Kambe's coupling scheme for a Heisenberg magnet on a graph of six sites and 14 bonds

Site i has spin sᵢ and spin vector Sᵢ (ħ = 1). Find the lowest eigenvalue E₀, and the fields h at which the magnetization jumps when −hΣᵢ Sᵢᶻ is added, for
  (a) H = S₁·S₂ + 3S₁·S₃ + S₁·S₄ + 3S₁·S₅ + 3S₁·S₆ + 3S₂·S₃ + S₂·S₄ + 3S₂·S₅ + 3S₂·S₆ + S₃·S₄ + 3S₃·S₅ + 3S₃·S₆ + 3S₄·S₅ + 3S₄·S₆, with spin 1 on sites 1, 2, 3 and 4; 2 on sites 5 and 6
  (b) H = −2S₁·S₂ + 5S₁·S₃ + S₁·S₄ + 2S₁·S₅ + 2S₁·S₆ + 5S₂·S₃ + S₂·S₄ + 2S₂·S₅ + 2S₂·S₆ + S₃·S₄ + 2S₃·S₅ + 2S₃·S₆ + 2S₄·S₅ + 2S₄·S₆, with all spins 1
  (c) H = S₁·S₂ + S₁·S₃ + 4S₁·S₄ + 2S₁·S₅ + 2S₁·S₆ + S₂·S₃ + 4S₂·S₄ + 2S₂·S₅ + 2S₂·S₆ + 4S₃·S₄ + 2S₃·S₅ + 2S₃·S₆ + 2S₄·S₅ + 2S₄·S₆, with all spins 1/2
  (d) H = 4S₁·S₂ + S₁·S₃ + 3S₁·S₄ + S₁·S₅ + S₁·S₆ + S₂·S₃ + 3S₂·S₄ + S₂·S₅ + S₂·S₆ + 3S₃·S₄ + S₃·S₅ + S₃·S₆ + S₄·S₅ + S₄·S₆, with all spins 1

(a) Let A = S₁ + S₂, B = A + S₃, C = B + S₄, D = S₅ + S₆, S = C + D. Then
  H = S₁·S₂ + 3A·S₃ + B·S₄ + 3C·D = −A² + B² − C² − (3/2)D² + (3/2)S² − 6.
These squares commute, a group of spin p has the square p(p + 1), and only the triangle rule ties their spins. For each spin of each group, keep the least sum of the terms within it, with the spins of its two parts that reach it:
  For A, spin 0 gives 0; 1 gives −2; 2 gives −6
  For B, spin 0 from (1, 1) gives −2; 1 from (2, 1) gives −6 + 2 = −4; 2 from (2, 1) gives −6 + 6 = 0; 3 from (2, 1) gives −6 + 12 = 6
  For C, spin 0 from (1, 1) gives −4; 1 from (1, 1) gives −4 − 2 = −6; 2 from (1, 1) gives −4 − 6 = −10; 3 from (2, 1) gives −12; 4 from (3, 1) gives 6 − 20 = −14
  For D, spin 0 gives 0; 1 gives −3; 2 gives −9; 3 gives −18; 4 gives −30
  For S, spin 0 from (4, 4) gives −14 − 30 = −44; 1 from (4, 4) gives −14 − 30 + 3 = −41; 2 from (4, 4) gives −14 − 30 + 9 = −35; 3 from (4, 4) gives −14 − 30 + 18 = −26; 4 from (4, 4) gives −14 − 30 + 30 = −14; 5 from (4, 4) gives −14 − 30 + 45 = 1; 6 from (4, 4) gives −14 − 30 + 63 = 19; 7 from (4, 4) gives −14 − 30 + 84 = 40; 8 from (4, 4) gives −14 − 30 + 108 = 64

So E₀ = −44 − 6 = −50, at total spin 0. Minimizing each square separately would give −62, 24% too low. The slopes of the lower convex hull of the last line are the fields: the magnetization jumps to 1 at h = 3, to 2 at h = 6, to 3 at h = 9, to 4 at h = 12, to 5 at h = 15, to 6 at h = 18, to 7 at h = 21 and to 8 at h = 24.

(b) With the same groups,
  H = −2S₁·S₂ + 5A·S₃ + B·S₄ + 2C·D = −(7/2)A² + 2B² − (1/2)C² − D² + S² − 2.
The least partial sums are
  For A, spin 0 gives 0; 1 gives −7; 2 gives −21
  For B, spin 0 from (1, 1) gives −7; 1 from (2, 1) gives −21 + 4 = −17; 2 from (2, 1) gives −21 + 12 = −9; 3 from (2, 1) gives −21 + 24 = 3
  For C, spin 0 from (1, 1) gives −17; 1 from (1, 1) gives −17 − 1 = −18; 2 from (1, 1) gives −17 − 3 = −20; 3 from (2, 1) gives −9 − 6 = −15; 4 from (3, 1) gives 3 − 10 = −7
  For D, spin 0 gives 0; 1 gives −2; 2 gives −6
  For S, spin 0 from (2, 2) gives −20 − 6 = −26; 1 from (2, 2) gives −20 − 6 + 2 = −24; 2 from (2, 2) gives −20 − 6 + 6 = −20; 3 from (2, 2) gives −20 − 6 + 12 = −14; 4 from (2, 2) gives −20 − 6 + 20 = −6; 5 from (3, 2) gives −15 − 6 + 30 = 9; 6 from (4, 2) gives −7 − 6 + 42 = 29

So E₀ = −26 − 2 = −28, at total spin 0. Minimizing each square separately would give −39, 39% too low. The magnetization jumps to 1 at h = 2, to 2 at h = 4, to 3 at h = 6, to 4 at h = 8, to 5 at h = 15 and to 6 at h = 20.

(c) With the same groups,
  H = S₁·S₂ + A·S₃ + 4B·S₄ + 2C·D = −(3/2)B² + C² − D² + S² − 21/8.
The least partial sums are
  For A, spin 0 gives 0; 1 gives 0
  For B, spin 1/2 from (0, 1/2) gives −9/8; 3/2 from (1, 1/2) gives −45/8
  For C, spin 0 from (1/2, 1/2) gives −9/8; 1 from (3/2, 1/2) gives −45/8 + 2 = −29/8; 2 from (3/2, 1/2) gives −45/8 + 6 = 3/8
  For D, spin 0 gives 0; 1 gives −2
  For S, spin 0 from (1, 1) gives −29/8 − 2 = −45/8; 1 from (1, 1) gives −29/8 − 2 + 2 = −29/8; 2 from (1, 1) gives −29/8 − 2 + 6 = 3/8; 3 from (2, 1) gives 3/8 − 2 + 12 = 83/8

So E₀ = −45/8 − 21/8 = −33/4, at total spin 0. Minimizing each square separately would give −41/4, 24% too low. The magnetization jumps to 1 at h = 2, to 2 at h = 4 and to 3 at h = 10.

(d) With the same groups,
  H = 4S₁·S₂ + A·S₃ + 3B·S₄ + C·D = (3/2)A² − B² + C² − (1/2)D² + (1/2)S² − 12.
The least partial sums are
  For A, spin 0 gives 0; 1 gives 3; 2 gives 9
  For B, spin 0 from (1, 1) gives 3; 1 from (0, 1) gives −2; 2 from (1, 1) gives 3 − 6 = −3; 3 from (2, 1) gives 9 − 12 = −3
  For C, spin 0 from (1, 1) gives −2; 1 from (2, 1) gives −3 + 2 = −1; 2 from (2, 1) gives −3 + 6 = 3; 3 from (2, 1) gives −3 + 12 = 9; 4 from (3, 1) gives −3 + 20 = 17
  For D, spin 0 gives 0; 1 gives −1; 2 gives −3
  For S, spin 0 from (0, 0) gives −2; 1 from (1, 2) gives −1 − 3 + 1 = −3; 2 from (0, 2) gives −2 − 3 + 3 = −2; 3 from (1, 2) gives −1 − 3 + 6 = 2; 4 from (2, 2) gives 3 − 3 + 10 = 10; 5 from (3, 2) gives 9 − 3 + 15 = 21; 6 from (4, 2) gives 17 − 3 + 21 = 35

So E₀ = −3 − 12 = −15, at total spin 1. Minimizing each square separately would give −27, 80% too low. The magnetization jumps to 2 at h = 1, to 3 at h = 4, to 4 at h = 8, to 5 at h = 11 and to 6 at h = 14.